Barta and Temple with polynomials for a quadratic-plus-quartic potential in a box

(a) A particle in the interval |x| < 1, with ψ = 0 on the boundary, has H = −d²/dx² + V with V = 8x⁴ − 2x² (ħ²/2m = 1). E₀ is its lowest energy. Enclose E₀.
(b) As in (a), with V = 20x⁴ − 2x².
(c) As in (a), with V = 30x⁴ − 2x².

Bounds are rounded outwards (lower ones down, upper ones up), the second level without V is rounded down, and energy variances are rounded up. Gaps and percentages come from the rounded numbers as printed.

(a) The ground state has no node, so work among even states. By symmetry all formulas are written for x > 0.

If ψ > 0 inside, Barta's inequality gives E₀ ≥ inf U, where U = Hψ/ψ.

For ψ = (1 − x²)(1 − x²/5) = 1 − 6x²/5 + x⁴/5, Hψ = 12/5 − 22x²/5 + 52x⁴/5 − 10x⁶ + 8x⁸/5, and
  (5 − x²)(U − 58/25) = 2/5 − 192x²/25 + 42x⁴ − 8x⁶ = (x² − 1/10)²(192/5 − 8x²) + 2/125 + 2x²/25 + 2x⁴ ≥ 0
so E₀ ≥ 58/25 = 2.32.

Without V the second level of this sector is 9π²/4 > 22. As
  V + 1/8 = 1/8 − 2x² + 8x⁴ = 8(x² − 1/8)² ≥ 0
H's second level is E₁ ≥ 22 − 1/8 > 21 = ρ. If E₁ ≥ ρ, then (H − E₀)(H − ρ) ≥ 0, so a state of mean energy η < ρ and variance σ² gives Temple's bounds η − σ²/(ρ − η) ≤ E₀ ≤ η.

For ψ = 1 − 4x²/3 + x⁴/3, (H − 3)ψ = −1/3 − 2x² + 29x⁴/3 − 34x⁶/3 + 8x⁸/3. Averaging over the normalized measure, ⟨xⁿ⟩ = 1/(n + 1). Then
  ‖ψ‖² = ⟨1 − 8x²/3 + 22x⁴/9 − 8x⁶/9 + x⁸/9⟩ = 1 − 8/9 + 22/45 − 8/63 + 1/81 = 1376/2835
  (ψ, (H − 3)ψ) = ⟨−1/3 − 14x²/9 + 110x⁴/9 − 224x⁶/9 + 21x⁸ − 22x¹⁰/3 + 8x¹²/9⟩ = −1/3 − 14/27 + 22/9 − 32/9 + 7/3 − 2/3 + 8/117 = −80/351
  ‖(H − 3)ψ‖² = ⟨1/9 + 4x²/3 − 22x⁴/9 − 280x⁶/9 + 137x⁸ − 2068x¹⁰/9 + 180x¹² − 544x¹⁴/9 + 64x¹⁶/9⟩ = 1/9 + 4/9 − 22/45 − 40/9 + 137/9 − 188/9 + 180/13 − 544/135 + 64/153 = 1136/5967
so η = 3 + (−80/351)/(1376/2835) = 2829/1118 and σ² = (1136/5967)/(1376/2835) − (525/1118)² < 0.172. Thus E₀ ≥ 2829/1118 − 0.172/(21 − 2829/1118) > 2.5210.

So 2.5210 ≤ E₀ ≤ 2.5305, a gap of 0.38% of the kinetic energy (2.47). Numerically (uncertified) E₀ ≈ 2.52947. On the same scale the lower bounds 2.3200 and 2.5210 miss it by 8.5% and 0.34%, and the upper by 0.042%.

(b) For ψ = (1 − x²)(1 − x²/5) = 1 − 6x²/5 + x⁴/5, Hψ = 12/5 − 22x²/5 + 112x⁴/5 − 122x⁶/5 + 4x⁸, and
  (5 − x²)(U − 7/3) = 1/3 − 23x²/3 + 102x⁴ − 20x⁶ = (529/12)(x² − 2/23)² + x⁴(695/12 − 20x²) ≥ 0
so E₀ ≥ 7/3 > 2.3333.

For ψ = (1 − x²)(1 − x²/2 + x⁴/6) = 1 − 3x²/2 + 2x⁴/3 − x⁶/6, Hψ = 3 − 10x² + 28x⁴ − 94x⁶/3 + 41x⁸/3 − 10x¹⁰/3, and
  (6 − 3x² + x⁴)(U − 77/30) = 13/5 − 343x²/10 + 3703x⁴/30 − 62x⁶ + 20x⁸ = 20(x⁴ − 31x²/20 + 1/5)² + (5329/80)(x² − 12/73)² + 37x⁴/48 ≥ 0
so E₀ ≥ 77/30 > 2.5666.

As
  V + 1/8 = 1/8 − 2x² + 20x⁴ = 8(x² − 1/8)² + 12x⁴ ≥ 0
H's second level is E₁ ≥ 22 − 1/8 > 21 = ρ.

For ψ = 1 − 3x²/2 + x⁴/2, (H − 3)ψ = −7x²/2 + 43x⁴/2 − 31x⁶ + 10x⁸. Averaging over the normalized measure, ⟨xⁿ⟩ = 1/(n + 1). Then
  ‖ψ‖² = ⟨1 − 3x² + 13x⁴/4 − 3x⁶/2 + x⁸/4⟩ = 1 − 1 + 13/20 − 3/14 + 1/36 = 146/315
  (ψ, (H − 3)ψ) = ⟨−7x²/2 + 107x⁴/4 − 65x⁶ + 269x⁸/4 − 61x¹⁰/2 + 5x¹²⟩ = −7/6 + 107/20 − 65/7 + 269/36 − 61/22 + 5/13 = −823/45045
  ‖(H − 3)ψ‖² = ⟨49x⁴/4 − 301x⁶/2 + 2717x⁸/4 − 1403x¹⁰ + 1391x¹² − 620x¹⁴ + 100x¹⁶⟩ = 49/20 − 43/2 + 2717/36 − 1403/11 + 107 − 124/3 + 100/17 = 3583/8415
so η = 3 + (−823/45045)/(146/315) = 61811/20878 and σ² = (3583/8415)/(146/315) − (823/20878)² < 0.918. Thus E₀ ≥ 61811/20878 − 0.918/(21 − 61811/20878) > 2.9096.

So 2.9096 ≤ E₀ ≤ 2.9606, a gap of 2.0% of the kinetic energy (2.53). Numerically (uncertified) E₀ ≈ 2.95820. On the same scale the lower bounds 2.3333, 2.5666 and 2.9096 miss it by 25%, 15% and 1.9%, and the upper by 0.095%.

(c) For ψ = (1 − x²)(1 − x²/5) = 1 − 6x²/5 + x⁴/5, Hψ = 12/5 − 22x²/5 + 162x⁴/5 − 182x⁶/5 + 6x⁸, and
  (5 − x²)(U − 71/30) = 1/6 − 229x²/30 + 152x⁴ − 30x⁶ = (x² − 1/30)²(150 − 30x²) + 12x²/5 ≥ 0
so E₀ ≥ 71/30 > 2.366.

For ψ = (1 − x²)(1 − 2x²/3 + x⁴/3) = 1 − 5x²/3 + x⁴ − x⁶/3, Hψ = 10/3 − 14x² + 130x⁴/3 − 52x⁶ + 92x⁸/3 − 10x¹⁰, and
  (1 − x)(1 + x)(3 − 2x² + x⁴)(U − 13/5) = 11/5 − 29x² + 611x⁴/5 − 767x⁶/5 + 92x⁸ − 30x¹⁰ = (x² − 1/6)²[(1 − x²)[30(x² − 13/15)² + 507/10] + 89/18] + 23/810 + 581x²/1080 ≥ 0
so E₀ ≥ 13/5 = 2.6.

As
  V + 1/8 = 1/8 − 2x² + 30x⁴ = 8(x² − 1/8)² + 22x⁴ ≥ 0
H's second level is E₁ ≥ 22 − 1/8 > 21 = ρ.

For ψ = 1 − 3x²/2 + x⁴/2, (H − 3)ψ = −7x²/2 + 63x⁴/2 − 46x⁶ + 15x⁸. Averaging over the normalized measure, ⟨xⁿ⟩ = 1/(n + 1). Then
  ‖ψ‖² = ⟨1 − 3x² + 13x⁴/4 − 3x⁶/2 + x⁸/4⟩ = 1 − 1 + 13/20 − 3/14 + 1/36 = 146/315
  (ψ, (H − 3)ψ) = ⟨−7x²/2 + 147x⁴/4 − 95x⁶ + 399x⁸/4 − 91x¹⁰/2 + 15x¹²/2⟩ = −7/6 + 147/20 − 95/7 + 133/12 − 91/22 + 15/26 = 2039/15015
  ‖(H − 3)ψ‖² = ⟨49x⁴/4 − 441x⁶/2 + 5257x⁸/4 − 3003x¹⁰ + 3061x¹² − 1380x¹⁴ + 225x¹⁶⟩ = 49/20 − 63/2 + 5257/36 − 273 + 3061/13 − 92 + 225/17 = 6709/9945
so η = 3 + (2039/15015)/(146/315) = 68751/20878 and σ² = (6709/9945)/(146/315) − (6117/20878)² < 1.37. Thus E₀ ≥ 68751/20878 − 1.37/(21 − 68751/20878) > 3.215.

So 3.215 ≤ E₀ ≤ 3.293, a gap of 3.0% of the kinetic energy (2.60). Numerically (uncertified) E₀ ≈ 3.2692. On the same scale the lower bounds 2.366, 2.600 and 3.215 miss it by 35%, 26% and 2.1%, and the upper by 0.92%.